A biaxial molecular magnet of spin 12 in a tilted field: bounds from sums of squares

A giant spin has the anisotropy D S_z² + E′(S_x² − S_y²), with D = 1 and E′ = −0.2, so that x is its easy axis and z its hard one. The Zeeman field is (12, 0, 12). On the 25 states of S = 12, with [S_x, S_y] = iS_z,
H = −0.2 S_x² + 0.2 S_y² + S_z² − 12 S_x − 12 S_z.
Bound the lowest eigenvalue E.

Bounds are rounded outwards (lower ones down, upper ones up). Gaps and percentages come from the printed numbers, unless stated otherwise.

A coherent state along the unit vector n has ⟨S_x²⟩ = 138 n_x² + 6, so ⟨H⟩ = −27.6 n_x² + 27.6 n_y² + 138 n_z² − 144 n_x − 144 n_z + 6. At n = (√0.91, 0, 0.3), E ≤ −187.263. At the unrounded minimum the curvatures of ⟨H⟩/S are 21.774 and 37.712, so harmonic fluctuations would lower its −187.2637 by (√37.712 − √21.774)²/4, to −187.8074 (uncertified). With m the projection on the unrounded best n, the states m = 11 and 10 lie 29.7 and 58.2 above m = 12, and |⟨12|H|10⟩| ≈ 5.76. Mixing m ≥ 10 gives E ≤ −187.8290, m ≥ 8 gives E ≤ −187.8453 and m ≥ 4 gives E ≤ −187.8460.

Berezin–Lieb. H is an integral over coherent-state projectors, which resolve the identity, of a function found by S_x → 13 n_x and S_x² → 13·13.5 n_x² − 6.5. So E is at least that function's minimum on the sphere. The function is −35.1 n_x² + 35.1 n_y² + 175.5 n_z² − 156 n_x − 156 n_z − 6.5. Adding 115.83 (n² − 1) and completing squares, E ≥ −6.5 − 115.83 − 78²/80.73 − 78²/291.33 ≥ −218.576.

Real squares. Adding 0.7 times the Casimir S_x² + S_y² + S_z² = 156 gives H + 109.2 = 0.5 S_x² + 0.9 S_y² + 1.7 S_z² − 12 S_x − 12 S_z. Completing each square, E ≥ −109.2 − 6²/0.5 − 6²/1.7 ≥ −202.377. Equality would need the sharp values S_x = 12, S_y = 0 and S_z ≈ 3.53, against ΔS_y ΔS_z ≥ |⟨S_x⟩|/2 = 6.

Complex squares are positive too, and bring in the commutators:
A = 0.4724 S_x + 0.11 iS_y − 5.405, A†A = 0.22316176 S_x² + 0.0121 S_y² − 5.106644 S_x − 0.051964 S_z + 29.214025,
B = 1.6724 S_z − 1.19 iS_y − 5.945, B†B = 1.4161 S_y² + 2.79692176 S_z² − 1.990156 S_x − 19.884836 S_z + 35.343025.
With 0.6724 times the Casimir,
H + 104.8944 = 0.4724 S_x² + 0.8724 S_y² + 1.6724 S_z² − 12 S_x − 12 S_z = A†A/0.4724 + B†B/1.6724 + r S_y² − 5.405²/0.4724 − 5.945²/1.6724,
where r = 0.8724 − 0.11²/0.4724 − 1.19²/1.6724 ≈ 3.9×10⁻⁵ > 0. So E ≥ −104.8944 − 5.405²/0.4724 − 5.945²/1.6724 ≥ −187.870.

Diagonalization gives E ≤ −187.846000, which is about 0.582 below the best coherent state's −187.2637. Gaps are shares of that 0.582. The ground state's unrounded moments give ⟨A†A/0.4724⟩ ≈ 0.021, ⟨B†B/1.6724⟩ ≈ 0.0018 and ⟨r S_y²⟩ ≈ 0.00031. The harmonic estimate is too high by 6.6%. The best sums of squares of polynomials of degree d in the spin give these bounds, beside the (uncertified) moments of their dual solutions. Each row has its own certificate, which isn't printed, so d = 1 can beat the rounded squares above.
d | operators | E ≥ | gap | ⟨S_x²⟩ | ⟨S_y²⟩ | ⟨S_z²⟩ | ⟨S_x⟩ | ⟨S_z⟩ | time
1 | 4 | −187.868411 | 3.9% | 131.25 | 8.03 | 16.72 | 11.44 | 3.56 | 30 ms
2 | 9 | −187.846002 | 0.00034% | 131.29 | 7.94 | 16.77 | 11.44 | 3.56 | 70 ms
exact | – | −187.846001 | – | 131.29 | 7.94 | 16.77 | 11.44 | 3.56 | –

For other spins, with the linear terms multiplied by S/12, the energy, that scale and each method's gap are below. The row S = 12 uses the figures above, and the others unrounded ones.
S | E ≤ | scale | Berezin–Lieb | real squares | d = 1 | d = 2
3 | −10.626 | 0.141 | 5868% | 2508% | 15% | 0.018%
6 | −45.469 | 0.288 | 5464% | 2495% | 7.7% | ≤0.01%
12 | −187.846 | 0.582 | 5280% | 2497% | 3.9% | 0.00034%
24 | −763.357 | 1.17 | 5186% | 2497% | 1.9% | ≤0.01%
48 | −3077.418 | 2.34 | 5142% | 2498% | 0.96% | ≤0.01%